The lowest band of a two-dimensional electron in a reversing magnetic field

H = −∂²/∂x² + (−i∂/∂y − A(x))² acts in the continuum plane. The field B = A′ is 1 for x < 0, −1 for 0 < x < 2 and 1 for x > 2, and A(0) = 0. Enclose E, the bottom of the spectrum.

Bounds are rounded outwards (lower ones down, upper ones up), and the least values of G and the parabolas' minima are rounded down. Gaps come from the printed numbers.

Here A = x, −x and x − 4 in turn. For ψ = e^(iky)f(x), the potential for f is (A − k)², with lowest level E(k). The commutator of the two velocities gives H ≥ B ≥ −1. Keeping some kinetic energy, H ≥ −0.96∂²/∂x² + 0.2B, a potential with steps 0.2, −0.2 and 0.2 whose spectrum starts above 0.090.

From above, take f = 15 + 2x − x² on −3 < x < 5, and 0 elsewhere.
x | ∫f² | ∫f′² | ∫Af² | ∫A²f²
−3 to 0 | 1503/5 | 84 | −2619/10 | 12069/35
0 to 2 | 7366/15 | 8/3 | −7366/15 | 68168/105
2 to 5 | 1503/5 | 84 | −3393/10 | 17487/35
The best k is ⟨A⟩ ≈ −1.0000, with energy 0.1563 + 1.3675 − 1.0000, so E ≤ 0.524.

At k = −1, for any continuous F, expanding ∫(f′ + Ff)² ≥ 0 bounds E(k) by the least of G = F′ − F² + (A + 1)².
x | F | G | least
below −1.5 | 0.36 + 0.8x | 1.6704 + 1.424x + 0.36x² | 0.262
−1.5 to −1 | 0.24 + 0.72x | 1.6624 + 1.6544x + 0.4816x² | 0.264
−1 to −0.5 | 0.48x | 1.48 + 2x + 0.7696x² | 0.249
−0.5 to 0 | −0.22 + 0.04x | 0.9916 + 2.0176x + 0.9984x² | 0.232
0 to 0.5 | −0.22 + 0.04x | 0.9916 − 1.9824x + 0.9984x² | 0.250
0.5 to 1 | −0.32 + 0.24x | 1.1376 − 1.8464x + 0.9424x² | 0.233
1 to 1.5 | −0.32 + 0.24x | 1.1376 − 1.8464x + 0.9424x² | 0.233
1.5 to 2 | 0.04 | 0.9984 − 2x + x² | 0.248
2 to 2.5 | 0.04 | 8.9984 − 6x + x² | 0.248
2.5 to 3 | −0.66 + 0.28x | 8.8444 − 5.6304x + 0.9216x² | 0.247
3 to 3.5 | −0.66 + 0.28x | 8.8444 − 5.6304x + 0.9216x² | 0.244
above 3.5 | −3.18 + x | −0.1124 + 0.36x | 1.147
So E(−1) ≥ 0.232, against an uncertified estimate of 0.488.

Outside −4.5 ≤ k ≤ 2.5, |A − k| ≥ 2.5 for 0 ≤ x ≤ 2. Any zero of A − k then has 2.5 magnetic lengths of uniform field on each side. Cut out with Neumann ends, that oscillator starts above 0.98|B|, and the potential is higher everywhere else, so E(k) ≥ 0.98. In between, E(k) − k² is a minimum of functions linear in k, so it's concave and lies above its chords. Fine step potentials bound E(k) at each node:
k | E(k) ≥ | parabola below E back to the last node (rounded) | its minimum
−4.5 | 0.999 | – | –
−3.6 | 0.999 | k² + 8.1000k + 17.1990 | 0.796 at −4.05
−2.7 | 0.999 | k² + 6.3000k + 10.7190 | 0.796 at −3.15
−1.7 | 0.702 | k² + 4.1030k + 4.7871 | 0.578 at −2.05
−1.2 | 0.502 | k² + 2.5000k + 2.0620 | 0.499 at −1.25
−1.06 | 0.488 | k² + 2.1600k + 1.6540 | 0.487 at −1.08
−1 | 0.487 | k² + 2.0433k + 1.5303 | 0.486 at −1.022
−0.94 | 0.488 | k² + 1.9567k + 1.4437 | 0.486 at −0.978
−0.8 | 0.502 | k² + 1.8400k + 1.3340 | 0.487 at −0.92
−0.3 | 0.702 | k² + 1.5000k + 1.0620 | 0.499 at −0.75
0.7 | 0.999 | k² − 0.1030k + 0.5811 | 0.578 at 0.05
1.6 | 0.999 | k² − 2.3000k + 2.1190 | 0.796 at 1.15
2.5 | 0.999 | k² − 4.1000k + 4.9990 | 0.796 at 2.05
The weakest stretch, −1.06 to −1, gives E ≥ 0.486.

Finite elements at k = −1 give E ≤ 0.48775. Adding nodes where the bound is weakest, with each E(k) bounded to five places:
nodes | weakest k | lower | gap/max abs(B) | seconds
2 | −1.00 | −12 | 12 | 0.8
4 | 0.68 | −2.4 | 2.9 | 1
7 | −3.60 | 0.18 | 0.31 | 2
11 | −1.06 | 0.4836 | 0.0042 | 3
15 | −1.01 | 0.48763 | 1.2e-4 | 4
With 15 nodes, the parabolas stay above the unrounded upper bound outside [−1.02, −0.98], so any minimizing k lies there.

At k = −1, ⟨x⟩ ≈ 1.00, ⟨(A − k)²⟩ ≈ 0.338 and E″ ≈ 0.71, and the regions hold 0.2556, 0.4888 and 0.2556 of the state (uncertified). The band dips at least 0.512 below the bulk Landau level 1.